At which order in the interaction does each density-matrix bound fail? Nitrosoketene (C₂HNO₂) with C1–O1 at 1.4 Å, (8e, 8o)

The model geometry is planar Cs, with these bond lengths in Å: C1–O1 1.15; C1–C2 1.33; C2–N 1.37; N–O2 1.21; C2–H 1.08. Angles: N–C2–C1 123°, O1–C1–C2 165°, O2–N–C2 125°, H–C2–C1 124°. Dihedrals: N–C2–C1–O1 0°, O2–N–C2–C1 0°. From there C1–O1 is set to 1.4 Å, the pieces moving rigidly. H is the Coulomb Hamiltonian of 8 electrons in the 8 active orbitals of a ¹A′ CASSCF/6-31G solution, with 14 inner orbitals (13 a′, 1 a″) kept full. The orbitals listed are the canonical Hartree–Fock orbitals of this H. This finite model is defined by its integrals in double precision, and its lower bounds say nothing about the continuum.

Orbitals (Cs labels; main atomic weights):
1 (a′): σ(C1–O1); O1 2p 58%, C1 2p 23%
2 (a″): π(C2–N, N–O2); N 2p 42%, O2 2p 38%
3 (a′): in-plane π(C1–O1); O1 2p 69%, C1 2p 29%
4 (a″): π(C1–C2); C2 2p 42%, C1 2p 34%
5 (a″): π*(C1–C2, N–O2); C1 2p 32%, O2 2p 28%, N 2p 28%
6 (a′): in-plane π*(C1–O1); C1 2p 63%, O1 2p 31%
7 (a″): π*(C–C, C–N, N–O); C2 2p 35%, N 2p 27%, C1 2p 24%
8 (a′): σ*(C1–O1); O1 2p 38%, C1 2s 26%, C1 2p 23%

The determinant Φ with occupations |22220000⟩ lies at −280.1160 hartree. E is H's lowest singlet eigenvalue, in millihartree (mEh) from there, and −E will be called the correlation energy. Now let F be Φ's Fock operator and H(λ) = F + λ(H − F), with integrals again in double precision. E(λ) is its lowest singlet eigenvalue minus ⟨Φ|H(λ)|Φ⟩. How do the lower bounds on E(λ)/λ² depend on λ?

Energy bounds are rounded outwards (lower ones down, upper ones up). The gaps and percentages that follow come from the printed numbers.

⟨H⟩ is linear in the one- and two-electron density matrices (the moments), so its minimum under conditions that every state obeys is a lower bound, here certified in interval arithmetic. The minimizing moments are called the optimum. With annihilators a, occupations n = a†a and their total N, ⟨B†B⟩ ≥ 0 for any linear combination B of monomials aa (D), a†a† (Q) or a†a (G). For aaa (T1) or a†aa (T2), the three-electron terms cancel in ⟨B†B + BB†⟩ ≥ 0. The moments are spin-invariant, and obey the sum rules ⟨X(N − 8)⟩ = ⟨XS_z⟩ = 0 for X = 1 or a†a.

The orbital energies are −800, −637, −534, −462, 66, 92, 259, 470 mEh. As λ → 0, E/λ² tends to the MP2 energy. In it, moving electrons i,j → a,b gives −c(x² + y² − xy)/Δ, with the repulsion integrals x = (i,a|j,b) and y = (i,b|j,a), the rise Δ in orbital energies, and c = 1, 2 or 4 orderings of the indices. The largest terms are:
1,3 → 6,8: (1,6|3,8) = −20 and (1,8|3,6) = −153, so −4×(20² + 153² − 20×153)/1896 = −43.8
3,3 → 6,6: (3,6|3,6) = 184, so −184²/1252 = −27.0
1,1 → 8,8: (1,8|1,8) = 198, so −198²/2540 = −15.4
2,4 → 5,7: (2,5|4,7) = 71 and (2,7|4,5) = 47, so −4×(71² + 47² − 71×47)/1424 = −11.0
2,2 → 5,5: (2,5|2,5) = 110, so −110²/1406 = −8.6
4,4 → 5,5: (4,5|4,5) = 90, so −90²/1056 = −7.7
4,4 → 7,7: (4,7|4,7) = 94, so −94²/1442 = −6.1
From unrounded integrals, all terms add up to −135.68 (uncertified).

Bounds on E/λ², from above by the numerically exact full-CI state Ψ, with each gap as a share of that correlation energy. Pauli caps each spin orbital at one electron, and – was not solved. At λ = 2, the lowest state is no longer one that resembles Φ.
λ | weight of Φ | upper | D+Pauli | DQ | DG | DQG | DQG+T1 | DQG+T1+T2
1/32 | 0.99991 | −136.628 | −92501 (67603%) | −663 (385%) | −144.58 (5.8%) | −141.33 (3.4%) | −137.196 (0.42%) | –
1/16 | 0.99965 | −137.601 | −46953 (34023%) | −654 (375%) | −145.67 (5.9%) | −142.40 (3.5%) | −138.172 (0.41%) | –
1/8 | 0.9986 | −139.6385 | −24155 (17198%) | −638 (357%) | −147.98 (6.0%) | −144.66 (3.6%) | −140.235 (0.43%) | −139.6412 (0.0019%)
1/4 | 0.9938 | −144.1110 | −12702 (8714%) | −611 (324%) | −153.15 (6.3%) | −149.75 (3.9%) | −144.848 (0.51%) | −144.1285 (0.012%)
1/2 | 0.9705 | −155.0882 | −6869 (4329%) | −578 (273%) | −166.20 (7.2%) | −162.59 (4.8%) | −156.524 (0.93%) | −155.2072 (0.077%)
1 | 0.808 | −191.146 | −3827 (1902%) | −1370 (617%) | −209.84 (9.8%) | −205.45 (7.5%) | −195.61 (2.3%) | −191.979 (0.44%)
2 | 0.005 | −369.695 | −2296 (521%) | −1516 (310%) | −379.43 (2.6%) | −377.31 (2.1%) | −371.101 (0.38%) | −369.972 (0.075%)
−1/2 | 0.9823 | −123.5488 | −11303 (9049%) | −1063 (760%) | −131.30 (6.3%) | −128.82 (4.3%) | −125.123 (1.3%) | −123.5862 (0.030%)
−1 | 0.937 | −115.269 | −7067 (6031%) | −3186 (2664%) | −125.74 (9.1%) | −123.40 (7.1%) | −119.10 (3.3%) | −115.538 (0.23%)
seconds at λ = 1 | – | – | 0.1 | 0.1 | 0.2 | 0.2 | 0.5 | 4.3

If a gap in E goes as λᵖ, then doubling λ multiplies the gap in E/λ² by 2ᵖ⁻².
conditions | λ | p
D+Pauli | 1/32 to 1/16 | 2 + log₂(46815.399/92364.372) = 1.0
DQ | 1/32 to 1/16 | 2 + log₂(516.399/526.372) = 2.0
DG | 1/32 to 1/16 | 2 + log₂(8.069/7.952) = 2.0
DQG | 1/32 to 1/16 | 2 + log₂(4.799/4.702) = 2.0
DQG+T1 | 1/32 to 1/16 | 2 + log₂(0.571/0.568) = 2.0
DQG+T1+T2 | 1/8 to 1/4 | 2 + log₂(0.0175/0.0027) = 4.7
To judge by these couplings: D+Pauli fails already at first order; DQ, DG, DQG and DQG+T1 get the second-order (MP2) term wrong; DQG+T1+T2 has an error that falls much faster than λ².

An eigenvalue is the least value of a condition's mean square over B with coefficients of norm 1. These are uncertified, like the moments below (– if above −10⁻⁵).
λ | 1/8 | 1/4 | 1/2 | 1 | 2 | −1/2 | −1
G at the DQ optimum | −0.030 | −0.10 | −0.35 | −3.0 | −3.0 | −0.83 | −3.0
T1 at the DQG optimum | −0.00010 | −0.00043 | −0.0021 | −0.014 | −0.16 | −0.0015 | −0.0070
T2 at the DQG optimum | −0.00015 | −0.00066 | −0.0033 | −0.021 | −0.23 | −0.0032 | −0.014

At λ = 1/4, the DQ optimum violates G, for example on orbitals 1 [σ(C1–O1)] and 3 [in-plane π(C1–O1)]. For B = a†₁↑a₃↑, B†B = (1−n₁↑)n₃↑ = n₃↑ − n₁↑n₃↑ has the mean 0.001 in Ψ, but −0.009 in that optimum.

At λ = 1/4, the DQG optimum violates T1, for example on orbitals 2 [π(C2–N, N–O2)], 4 [π(C1–C2)] and 7 [π*(C–C, C–N, N–O)]. Take B₁ = a₇↑a₄↑a₂↓ and B₂ = a₇↓a₄↑a₂↑ (braces are anticommutators).
rounded mean of | Ψ | DQG
{B₁†, B₁} = n₂↓n₄↑n₇↑ + (1−n₂↓)(1−n₄↑)(1−n₇↑) = 1 − n₂↓ − n₄↑ − n₇↑ + n₂↓n₄↑ + n₂↓n₇↑ + n₄↑n₇↑ | 0.00024 | 0.00003
{B₂†, B₂} = n₂↑n₄↑n₇↓ + (1−n₂↑)(1−n₄↑)(1−n₇↓) | 0.00006 | 0.00002
{B₁†, B₂} = [n₄↑ + (1−n₄↑)]a†₂↓a†₇↑a₇↓a₂↑ = a†₂↓a†₇↑a₇↓a₂↑ | 0.00009 | 0.00016
In the last column the cross term's size exceeds the Cauchy–Schwarz limit √(0.00003×0.00002) = 0.00002. For B = B₁ − B₂, ⟨B†B + BB†⟩ = 0.00003 + 0.00002 − 2×0.00016 = −0.00027, against 0.00012 in Ψ.

At λ = 2, the DQ optimum violates G, for example on orbitals 3 [in-plane π(C1–O1)] and 6 [in-plane π*(C1–O1)]. Take B₁ = a†₆↑a₃↓ and B₂ = a†₃↑a₆↓.
rounded mean of | Ψ | DQ
B₁†B₁ = n₃↓(1−n₆↑) = n₃↓ − n₃↓n₆↑ | 0.404 | −0.315
B₂†B₂ = (1−n₃↑)n₆↓ = n₆↓ − n₃↑n₆↓ | 0.428 | −0.315
B₁†B₂ = a†₃↓a₆↑a†₃↑a₆↓ = −a†₃↑a†₃↓a₆↓a₆↑ | 0.303 | 1.126
The last column's −0.315 for B₁ is already impossible, and the cross term makes it worse. For B = B₁ − B₂, ⟨B†B⟩ = −0.315 − 0.315 − 2×1.126 = −2.882, against 0.226 in Ψ.

At λ = 2, the DQG optimum violates T1, for example on orbitals 3 [in-plane π(C1–O1)], 6 [in-plane π*(C1–O1)] and 7 [π*(C–C, C–N, N–O)]. Take B₁ = a₇↑a₃↓a₃↑ and B₂ = a₇↑a₆↓a₆↑.
rounded mean of | Ψ | DQG
{B₁†, B₁} = n₃↑n₃↓n₇↑ + (1−n₃↑)(1−n₃↓)(1−n₇↑) = 1 − n₃↑ − n₃↓ − n₇↑ + n₃↑n₃↓ + n₃↑n₇↑ + n₃↓n₇↑ | 0.312 | 0.272
{B₂†, B₂} = n₆↑n₆↓n₇↑ + (1−n₆↑)(1−n₆↓)(1−n₇↑) | 0.305 | 0.007
{B₁†, B₂} = [n₇↑ + (1−n₇↑)]a†₃↑a†₃↓a₆↓a₆↑ = a†₃↑a†₃↓a₆↓a₆↑ | −0.303 | −0.124
In the last column the cross term's size exceeds the Cauchy–Schwarz limit √(0.272×0.007) = 0.044. For B = B₁ + 2B₂, ⟨B†B + BB†⟩ = 0.272 + 4×0.007 − 4×0.124 = −0.196, against 0.320 in Ψ.

At λ = −1, the DG optimum violates Q, for example on orbitals 1 [σ(C1–O1)], 4 [π(C1–C2)] and 8 [σ*(C1–O1)]. Take B₁ = a†₈↑a†₈↓, B₂ = a†₄↑a†₄↓ and B₃ = a†₁↑a†₁↓.
rounded mean of | Ψ | DG
B₁†B₁ = (1−n₈↑)(1−n₈↓) = 1 − n₈↑ − n₈↓ + n₈↑n₈↓ | 0.9721 | 0.9704
B₂†B₂ = (1−n₄↑)(1−n₄↓) = 1 − n₄↑ − n₄↓ + n₄↑n₄↓ | 0.0066 | 0.0066
B₃†B₃ = (1−n₁↑)(1−n₁↓) = 1 − n₁↑ − n₁↓ + n₁↑n₁↓ | 0.0052 | 0.0059
B₁†B₂ = a₈↓a₈↑a†₄↑a†₄↓ = a†₄↑a†₄↓a₈↓a₈↑ | 0.0070 | 0.0324
B₁†B₃ = a₈↓a₈↑a†₁↑a†₁↓ = a†₁↑a†₁↓a₈↓a₈↑ | 0.0680 | 0.0772
B₂†B₃ = a₄↓a₄↑a†₁↑a†₁↓ = a†₁↑a†₁↓a₄↓a₄↑ | 0.0014 | −0.0033
For B = B₁ − 4B₂ − 7B₃, the last column gives ⟨B†B⟩ = 0.9704 + 16×0.0066 + 49×0.0059 − 8×0.0324 − 14×0.0772 − 56×0.0033 = −0.1597, against 0.4029 in Ψ.

The DQ gap is 63 times the DG gap with repulsion (λ = 1), and 293 times it with attraction (λ = −1).